Ground-state bootstrap of a tetrahedron of double wells

On the whole of ℝ⁴, with ħ = 1, H = ½(p_x² + p_y² + p_z² + p_w²) + V and
  V = −0.5(x² + y² + z² + w²) + 0.1(x⁴ + y⁴ + z⁴ + w⁴) + 0.5(x²w² + x²y² + y²z² + z²w²) + 0.5[(x − z)² + (y − w)²].
Bound the ground energy E₀ on both sides.

Bounds, including derived ones, are rounded outwards (lower ones down, upper ones up). Widths, growth factors and percentages come from the printed numbers, and keep two significant digits.

Expanded, V = 0.1x⁴ + 0.5x²y² + 0.5x²w² + 0.1y⁴ + 0.5y²z² + 0.1z⁴ + 0.5z²w² + 0.1w⁴ − xz − yw. The ground state is invariant under (y, w) → (−y, −w), (x, z) → (−x, −z), (y, w) → (w, y), (x, z) → (z, x) and (x, y, z, w) → (y, x, w, z). The partial derivatives of V are
  V_x = 0.4x³ + xy² + xw² − z
  V_y = x²y + 0.4y³ + yz² − w
  V_z = y²z + 0.4z³ + zw² − x
  V_w = x²w + z²w + 0.4w³ − y
Stationarity, ⟨[H, O]⟩ = 0, gives
  O = xp_x: ⟨p_x²⟩ = 0.4⟨x⁴⟩ + ⟨x²y²⟩ + ⟨x²w²⟩ − ⟨xz⟩
So E₀ = ⟨ε⟩, with ε = 0.3x⁴ + 1.5x²y² + 1.5x²w² + 0.3y⁴ + 1.5y²z² + 0.3z⁴ + 1.5z²w² + 0.3w⁴ − 2xz − 2yw.

Every state has ⟨O†O⟩ ≥ 0, and the ground state also has ⟨O†[H, O]⟩ ≥ 0, as O cannot lower its energy. For O = ∂_x + W, with a polynomial W, these are ⟨P⟩ ≥ 0 and ⟨N⟩ ≥ 0, where
  P = xV_x + W² − W_x, N = ½V_xx − 2WV_x + 0.5|∇W|², and likewise in the other variables.

From below:
  O = ∂_x + 0.8x − 0.6z: P₁ = 0.4x⁴ + x²y² + x²w² + 0.64x² − 1.96xz + 0.36z² − 0.8
  O = ∂_y + 0.8y − 0.6w: P₂ = x²y² + 0.4y⁴ + y²z² + 0.64y² − 1.96yw + 0.36w² − 0.8
  O = ∂_z − 0.6x + 0.8z: P₃ = y²z² + 0.4z⁴ + z²w² + 0.36x² − 1.96xz + 0.64z² − 0.8
  O = ∂_w − 0.6y + 0.8w: P₄ = x²w² + z²w² + 0.4w⁴ + 0.36y² − 1.96yw + 0.64w² − 0.8
  ε − 0.5P₁ − 0.5P₂ − 0.5P₃ − 0.5P₄ = 0.1x⁴ + 0.5x²y² + 0.5x²w² + 0.1y⁴ + 0.5y²z² + 0.1z⁴ + 0.5z²w² + 0.1w⁴ − 0.5x² − 0.04xz − 0.5y² − 0.04yw − 0.5z² − 0.5w² + 1.6
This equals 0.2 + 0.4002x²y² + 0.4002x²w² + 0.4002y²z² + 0.4002z²w² + Σ vᵀGv, where the positive pivots of G's Gaussian elimination show that it is a sum of squares:
  v = (w², z², y², x², 1), G = [0.1, 0.0499, 0, 0.0499, −0.26032; 0.0499, 0.1, 0.0499, 0, −0.26032; 0, 0.0499, 0.1, 0.0499, −0.26032; 0.0499, 0, 0.0499, 0.1, −0.26032; −0.26032, −0.26032, −0.26032, −0.26032, 1.4], pivots ≈ 0.10, 0.075, 0.067, 8.0×10⁻⁴, 0.043
  v = (z, x), G = [0.02064, −0.02; −0.02, 0.02064], pivots ≈ 0.021, 0.0013
  v = (w, y), G = [0.02064, −0.02; −0.02, 0.02064], pivots ≈ 0.021, 0.0013
Hence E₀ ≥ 0.2.

From above:
  O = ∂_x + 2.1x − 0.2z: N₅ = −1.68x⁴ + 0.16x³z − 4.2x²y² − 4.2x²w² + 0.4xy²z + 0.4xzw² + 0.6x² + 4.2xz + 0.5y² − 0.4z² + 0.5w² + 2.225
  O = ∂_y + 2.1y − 0.2w: N₆ = −4.2x²y² + 0.4x²yw − 1.68y⁴ + 0.16y³w − 4.2y²z² + 0.4yz²w + 0.5x² + 0.6y² + 4.2yw + 0.5z² − 0.4w² + 2.225
  O = ∂_z − 0.2x + 2.1z: N₇ = 0.4xy²z + 0.16xz³ + 0.4xzw² − 4.2y²z² − 1.68z⁴ − 4.2z²w² − 0.4x² + 4.2xz + 0.5y² + 0.6z² + 0.5w² + 2.225
  O = ∂_w − 0.2y + 2.1w: N₈ = 0.4x²yw − 4.2x²w² + 0.4yz²w + 0.16yw³ − 4.2z²w² − 1.68w⁴ + 0.5x² − 0.4y² + 4.2yw + 0.5z² + 0.6w² + 2.225
  −ε − 0.22N₅ − 0.22N₆ − 0.22N₇ − 0.22N₈ = 0.0696x⁴ − 0.0352x³z + 0.348x²y² − 0.176x²yw + 0.348x²w² − 0.176xy²z − 0.0352xz³ − 0.176xzw² + 0.0696y⁴ − 0.0352y³w + 0.348y²z² − 0.176yz²w − 0.0352yw³ + 0.0696z⁴ + 0.348z²w² + 0.0696w⁴ − 0.264x² + 0.152xz − 0.264y² + 0.152yw − 0.264z² − 0.264w² − 1.958
This equals −2.54 + Σ vᵀGv:
  v = (w², z², yw, y², xz, x², 1), G = [0.0696, 0.031, −0.0176, −0.0062, −0.018, 0.031, −0.132; 0.031, 0.0696, −0.018, 0.031, −0.0176, −0.0062, −0.132; −0.0176, −0.018, 0.0124, −0.0176, 0.0104, −0.018, 0.076; −0.0062, 0.031, −0.0176, 0.0696, −0.018, 0.031, −0.132; −0.018, −0.0176, 0.0104, −0.018, 0.0124, −0.0176, 0.076; 0.031, −0.0062, −0.018, 0.031, −0.0176, 0.0696, −0.132; −0.132, −0.132, 0.076, −0.132, 0.076, −0.132, 0.582], pivots ≈ 0.070, 0.056, 0.0061, 0.021, 0.0021, 0.0044, 0.025
  v = (zw, yz, xw, xy), G = [0.286, −0.07, −0.07, −0.0052; −0.07, 0.286, −0.0052, −0.07; −0.07, −0.0052, 0.286, −0.07; −0.0052, −0.07, −0.07, 0.286], pivots ≈ 0.29, 0.27, 0.27, 0.24
Hence E₀ ≤ 2.54.

Give weight 1 to x, y, z and w and weight 2 to each momentum. Both conditions, for all O up to a total weight, and stationarity, for products of two such O, form a semidefinite program in the moments. Its least and greatest ⟨H⟩ bound E₀, and its duals are checked exactly. The width between the bounds is relative to the zero-point energy, E₀ − min V ≈ 2.77.

constraints | free moments | lower | upper | width | seconds
⟨V⟩ with position moments only | 8 | −1.2501 | none | — | 0.06
weight 2, without ⟨O†[H, O]⟩ ≥ 0 | 8 | 0.27 | none | — | 0.08
weight 2 (19 operators) | 8 | 0.27 | 2.46 | 0.79 | 0.1
weight 3 (55 operators) | 22 | 1.499 | 1.72 | 0.080 | 0.4
weight 4 (140 operators) | 51 | 1.51717 | 1.531 | 0.0050 | 2
weight 5 (316 operators) | 109 | 1.5175895 | 1.51774 | 5.4×10⁻⁵ | 8
weight 6 (660 operators) | 216 | 1.51759782 | 1.51759897 | 4.2×10⁻⁷ | 94

Trial states give E₀ ≤ 1.75 (Hartree product) and E₀ ≤ 1.51759801 (15 oscillator states a variable). The bootstrap's upper bound passes the first at weight 3.

With constraints left out at weight 4, each bound's distance from the opposite end of the best interval, [1.51759782, 1.51759801], grows by the factor in brackets:

restriction | lower | upper
momenta appear in no product | 1.492 (×60) | 2.15 (×47)
no O above weight 2 mixes variables | 0.81 (×1700) | 2.24 (×54)
no O above weight 2 mixes three variables | 1.51661 (×2.3) | 1.560 (×3.2)
⟨O†O⟩ only without momenta | 1.15 (×860) | 1.753 (×18)
⟨O†[H, O]⟩ ≥ 0 only to weight 3, stationarity kept | 1.499 (×43) | 1.72 (×15)

The same constraints bound other means. The further columns are uncertified.

mean of | certified at weight 4 | a loose optimum at weight 2, without ⟨O†[H, O]⟩ ≥ 0 | Hartree product state
x² | [0.544, 0.559] | 1.311 | 0.43
x²y² | [0.2366, 0.2412] | 0 within 10⁻⁴ | 0.19
yw | [0.231, 0.248] | 0.96 | 0 within 10⁻⁴
x⁴ | [0.851, 0.900] | 3.435 | 0.53
p_x² | [0.5844, 0.5924] | 0.41 | 0.58

The loose optimum has ⟨x⁴⟩/⟨x²⟩² = 2.00, while the true ratio is in [2.72, 3.05]. O = x + z − 0.02x³ − 0.01x²z − 0.07xy² − 0.06xyw − 0.01xz² − 0.07xw² − 0.07y²z − 0.06yzw − 0.02z³ − 0.07zw² has zero mean, ⟨O[H, O]⟩ ≤ 0.7837 and ⟨O²⟩ ≥ 1.2443, so E₁ − E₀ ≤ 0.630 (diagonalization gives 0.605). A Gaussian with variances 0.43, 0.43, 0.43 and 0.43 gives E₀ ≤ 1.755, above the best upper bound by 8.6% of the zero-point energy.